Closed-form bounds for a C₁₄H₁₄ non-Kekulé diradical with one hexagon in the Hubbard model

The molecule is C₁₄H₁₄, with the SMILES [CH2]C(=C)C(C([CH2])=C)=C1C=CC(=C)C=C1. Its 14 carbons, numbered in that order, have one π orbital each, and the 14 bonds are 1–2–3, 4–5–6, 8–9–10–11–12, 13–14, 2–4, 4–8, 5–7, 8–14 and 11–13. The Hamiltonian is H = −t Σ hᵢⱼ + U Σ nᵢ↑nᵢ↓, where hᵢⱼ = Σσ (c†ᵢσ cⱼσ + h.c.) hops along a bond. Here t = 1 and U = 4, so energies are in units of t.

We bracket E₀, the lowest energy of this finite lattice model with 14 π electrons, from the bond graph and its spectrum. Working figures are rounded, while bounds come from interval arithmetic.

Bounds are rounded outwards (lower ones down, upper ones up), and working figures to the nearest. Gaps and percentages come from the printed bounds.

The graph is bipartite, with the eight atoms 1, 3, 4, 6, 7, 9, 11 and 14 on one sublattice and six on the other, so by Lieb's theorem the ground state has spin 1. Its adjacency matrix A has two zero eigenvalues, and the others are ±x, where y = x² solves y⁶ − 14y⁵ + 72y⁴ − 170y³ + 187y² − 80y + 4 = 0. So x = 2.3285, 1.9613, 1.4142, 1.2939, 1 and 0.2393. Dropping the repulsion gives E₀ ≥ −2Σx ≥ −16.475.

Langer and Mattis's bound splits H − 14 by spin, into two copies of Tσ + Σsᵢ(nᵢσ − ½), where Tσ is one spin's hopping and sᵢ = 2nᵢ,−σ − 1 = ±1 is conserved. With s the diagonal matrix of those signs, each is at least −½tr√(A² + 1 − (As + sA)). Changing sign on one sublattice reverses only the last term, so by concavity it can be dropped:
E₀ ≥ 14 − tr√(A² + 1) ≈ 14 − 2(2.5341 + 2.2015 + 1.7320 + 1.6353 + 1.4142 + 1.0282) − 2×1 = −9.0906, and the certified bound is E₀ ≥ −9.091.

Counting closed walks avoids the eigenvalues. From tr A² = 28, Jensen's inequality gives E₀ ≥ 14 − 14√(2 + 1) ≥ −10.249. The graph has 14 bonds, 19 two-bond paths, 22 three-bond paths, five three-armed stars and one 6-cycle, so tr A⁴ = 2×14 + 4×19 = 104 and tr A⁶ = 2×14 + 12×19 + 6×22 + 12×5 + 12×1 = 460. The Gauss rule with these moments of y = x² has nodes at the roots of 28y² − 147y + 86, 0.671 and 4.579, with weights 9.239 and 4.761. It can only overestimate √(y + 1), whose fourth derivative is negative, so E₀ ≥ −9.189, which recovers 92% of the 1.158 that Jensen lost.

For upper bounds, let the two spins fill the negative levels of −A with opposite staggered potentials ±Δ. At Δ = 1.6, with ω = √(x² + Δ²), each eigenvalue ±x contributes −x²/ω to the hopping energy and Δ/ω to the total staggered moment.

x | eigenvalues | ω | x²/ω | Δ/ω
2.3285 | 2 | 2.8252 | 1.9191 | 0.5663
1.9613 | 2 | 2.5311 | 1.5198 | 0.6321
1.4142 | 2 | 2.1354 | 0.9366 | 0.7493
1.2939 | 2 | 2.0577 | 0.8136 | 0.7776
1.0000 | 2 | 1.8868 | 0.5300 | 0.8480
0.2393 | 2 | 1.6178 | 0.0354 | 0.9890
0.0000 | 2 | 1.6000 | 0.0000 | 1.0000

The hopping energy is −11.5090, and the moment per atom is m = 0.79461. Each atom's double occupancy is (1 − mᵢ²)/4, and uneven moments only lower the total, so this spin-density wave's repulsion is at most 14(1 − m²) ≈ 5.1603, and E₀ ≤ −6.348. A self-consistent unrestricted determinant reaches −6.443, with |n↑ − n↓| = 0.89 (1, 3, 6, 7, 12), 0.77 (9, 10, 13, 14), 0.70 (4), 0.68 (2, 5, 8) and 0.67 (11) on the atoms in brackets.

A product of singlets puts the six-electron ground state on the hexagon {8, 9, 10, 11, 13, 14} (at most −3.6687) and the two-electron one on 2–4 and 5–7 (2 − √8 = −0.8284 each), and leaves one electron on each of atoms 1, 3, 6 and 12. The other six bonds average to zero, so E₀ ≤ −5.325.

With the unrestricted determinant, −9.091 ≤ E₀ ≤ −6.443, a gap of 41% of that state's binding energy from separate atoms. Redoing the closed-form constructions at other U gives:

U | E₀ ≥ | ≤ spin-density wave | ≤ product of singlets | gap to the best of these
0.5 | −15.090 | −14.773 | −10.806 | 2.1%
1 | −13.900 | −13.116 | −9.724 | 6.0%
2 | −11.931 | −10.180 | −7.881 | 17%
8 | −5.906 | −3.409 | −2.992 | 73%
16 | −3.321 | −1.738 | −1.552 | 91%